Two qubits, and one mode with anisotropic coupling

With Pauli matrices X, Y, Z and an untruncated oscillator a, in units of a's quantum,
H = 1.5Z₁ + 3Z₂ + a†a + [(0.4X₁ + 0.2iY₁ + 0.2X₂ + 0.1iY₂)a† + h.c.].
Bound the ground energy E from below, by sums of squares and by constraints on the ground state's moments.

Bounds are rounded outwards (lower ones down, upper ones up). Gaps and percentages come from the printed numbers.

H is real and commutes with Z₁Z₂(−1)^(a†a). A Ritz state with up to 6 quanta gives E ≤ −4.60260154, which is S ≈ 0.103 below the uncoupled level at −4.500. Dropping the square A†A with A = 0.4X₁ + 0.2iY₁ + 0.2X₂ + 0.1iY₂ + a leaves −0.25 + 1.66Z₁ + 3.04Z₂ − 0.16X₁X₂ − 0.04Y₁Y₂, so E ≥ −4.9516, a gap of 3.4 S.

Any other squares A†A may be dropped too, if what remains acts on the qubits alone. Letting A combine a, a† and qubit operators of the same symmetry gives −4.6057, closing 99% of that gap. Further terms in A, the best pair first, with the runners-up in brackets:
Z₁a and Z₁a†: −4.602625, 99.99% closed (in their place, the pair with Z₁Z₂a would reach about −4.602642 and that with Y₁Y₂a −4.603561).

Pruned and rounded, such a certificate is H = R + Σ Qᵢⱼvᵢ†vⱼ, with Q positive semidefinite and given by its lower triangle:
v = (X₁, iY₁, X₂, iY₂, X₁Z₂, iY₁Z₂, a, a†),
Q = [1.177; −1.151, 1.127; 0.478, −0.468, 0.305; −0.482, 0.472, −0.305, 0.308; 0.303, −0.297, 0.13, −0.136, 0.11; −0.293, 0.286, −0.13, 0.129, −0.09, 0.095; 0.098, −0.095, 0.072, −0.03, −0.075, −0.069, 0.919; 0.302, −0.295, 0.128, −0.13, 0.075, −0.069, 0, 0.081].
Expanding reproduces H's terms with oscillators, here up to adjoints:
X₁a: 0.098 + 0.302 = 0.4
iY₁a: 0.095 − 0.295 = −0.2
X₂a: 0.072 + 0.128 = 0.2
iY₂a: 0.03 − 0.13 = −0.1
a†a: 0.919 + 0.081 = 1
X₁Z₂a: −0.075 + 0.075 = 0
iY₁Z₂a: 0.069 − 0.069 = 0
What remains is R = −3.203 − 0.982Z₁ + 1.212Z₂ − 0.684(X₁X₂ + Y₁Y₂) − 1.18Z₁Z₂, whose lowest eigenvalue gives E ≥ −4.613. This short version closes 97% of the first gap.

Allowing every A that is linear in the oscillator is the same as minimizing ⟨H⟩ over moments of degree 2 with all ⟨A†A⟩ ≥ 0, and gives −4.60260155. An eigenstate also has ⟨[H, O]⟩ = 0.
A ground state has ⟨O†[H, O]⟩ ≥ 0 as well, since O cannot lower its energy. One case limits the fourth moment:
O = a²: ⟨0.8X₁a†²a + 0.4iY₁a†²a + 0.4X₂a†²a + 0.2iY₂a†²a + 2a†²a²⟩ ≤ 0.

With O running over the products whose commutator fits the degree, and ⟨Oᵢ†[H, Oⱼ]⟩ a positive matrix, these constraints leave the bound at −4.60260155, a gap of 9.7e-8 S, both at degree 2 (27 moments, 40 ms) and at degree 4 (65 moments, 60 ms). The solver's residuals are bounded with the ground state's ‖aᵏψ‖ ≤ 0.9ᵏ, which follows from taking those powers for O. Maximizing ⟨H⟩ under all the constraints gives E ≤ −4.6026015 with no trial state.

With ⟨H⟩ held below the Ritz bound, the squares and commutators of degree 4, with the limits on fourth moments, enclose these moments of the equal mixture of ground states:
moment | optimum with squares of degree 2 (uncertified) | proved
⟨Z₁⟩ | −0.956 | [−0.9565, −0.9564]
⟨Z₂⟩ | −0.996 | [−0.9961, −0.9960]
⟨X₁a⟩ | −0.152 | [−0.1517, −0.1516]
⟨iY₁a⟩ | 0.141 | [0.1407, 0.1408]
⟨X₂a⟩ | −0.047 | [−0.0469, −0.0468]
⟨iY₂a⟩ | 0.043 | [0.0428, 0.0429]
⟨a²⟩ | 0.038 | [0.0375, 0.0376]
⟨a†a⟩ | 0.025 | [0.0250, 0.0251]